Dicke model of 20 + 2 qubits

Qubits with Pauli matrices X, Y, Z form groups of N = 20 and 2, and Σₛ sums over group s. They couple to an untruncated mode through q = a + a† and yₛ = ΣₛXᵢ/√Nₛ. In units of a's quantum,
H = a†a + 0.25Σ₁Zᵢ + 2Σ₂Zᵢ + 0.25qy₁ + 0.5qy₂.
Enclose the ground energy E over all spin sectors, and ⟨q²⟩.

Bounds and percentage ranges are rounded outwards (lower ends down, upper ends up), and product states' energies are rounded up. Gaps and percentage errors come from the printed numbers.

With |A|² = A†A, a†a = |a − a†|²/4 + q²/4 − 1/2, so the commuting coordinates x = (q, y₁, y₂) have the potential xᵀKx/4, with K = [1, 0.5, 1; 0.5, 0, 0; 1, 0, 0]. The qubits' splittings are Δ = 0.5, 4. If each group were an oscillator (Holstein–Primakoff), the squared frequencies would be the eigenvalues of diag(1, 0.5, 4)(K + diag(0, 0.5, 4)), so z³ − 17.25z² + 16.125z − 1 = 0 and z ≈ 0.0668, 0.921, 16.3. The unrounded roots estimate E as (Σ√z − 5.5)/2 − 9 ≈ −9.12463. A product state with ⟨X⟩ = 0, 0, and each mode in its best Gaussian state, gives E ≤ −9.0000. Ritz's method on 1488 permutation-symmetric states about it gives E ≤ −9.1204, a gain of C ≈ 0.120.

From below, subtract |A|²/4 for one operator A on each mode and each qubit, as if the ground state were a Gaussian in x.
For a: A = (a − a†) + 0.868q + 0.403y₁ + 0.21y₂. Its commutator leaves (0.868 − 1)/2 = −0.066.
For a qubit of group 1: A = −icY + 0.717(X − y₁/√20) + (0.28q + 0.591y₁ − 0.014y₂)/√20. Its own X has the weight 0.717 + (0.591 − 0.717)/20 = 0.7107, so c = 0.5/0.7107 ≈ 0.70353 makes the commutator supply 0.25Z. In the sum over the group, Σ(X − y/√N)² = N − y² and its cross terms cancel, so the group costs 20(c² + 0.717²)/4 ≤ 5.0453.
For a qubit of group 2: A = −icY + 2.024(X − y₂/√2) + (0.408q − 0.038y₁ + 2.013y₂)/√2. Its own X has the weight 2.024 + (2.013 − 2.024)/2 = 2.0185, so c = 4/2.0185 ≈ 1.98167, and the cost is 2(c² + 2.024²)/4 ≤ 4.0118.
Let W's rows be the linear forms in x that end each A. What is left of K is
K + diag(0, 0.717², 2.024²) − WᵀW = [0.001712, 0.00022, 0.000336; 0.00022, 0.000955, 0.000138; 0.000336, 0.000138, 0.000111].
That is positive semidefinite, with the nonzero pivots 0.0017, 9.3e-4, 3.5e-5, so E ≥ −0.066 − 5.0453 − 4.0118 = −9.1231.

With more digits, and with parts of W left out:
restriction | lower bound | gap/C | time
no x in the mode's A (adiabatic) | −9.501 | 3.2 | 20 ms
W diagonal | −10.157 | 8.6 | 10 ms
no q in the qubits' A | −9.354 | 1.9 | 10 ms
no y in the mode's A | −9.243 | 1.0 | 10 ms
no restriction | −9.1221 | 0.014 | 10 ms
The oscillator estimate is too low by 2.1% to 3.6% of C.

Re-optimized squares give H + 0.05q² ≥ −9.0522 and H − 0.01q² ≥ −9.1385. Subtracting E ≤ −9.1204 and dividing shows 1.364 ≤ ⟨q²⟩ ≤ 1.81 in the ground state, where a's vacuum has 1.

With one thing changed, and C taken afresh in each row:
change | product state's ⟨X⟩ | its energy | oscillator estimate | E | gap/C
mode–qubit couplings × 0.25 | 0, 0 | −9.0000000 | −9.0058035 | [−9.0058013, −9.0057989] | 4.1e-4
× 0.5 | 0, 0 | −9.000000 | −9.024201 | [−9.024151, −9.024115] | 0.0015
× 0.75 | 0, 0 | −9.00000 | −9.05914 | [−9.05879, −9.05854] | 0.0043
× 1.5 | 0.827, 0.758 | −10.220 | unstable | [−10.415, −10.288] | 1.9
× 2 | 0.951, 0.925 | −14.862 | unstable | [−15.003, −14.886] | 4.9
each N × 4 | 0, 0 | −36.00000 | −36.12463 | [−36.12397, −36.12346] | 0.0041
each N × 20 | 0, 0 | −180.00000 | −180.12463 | [−180.12451, −180.12439] | 9.6e-4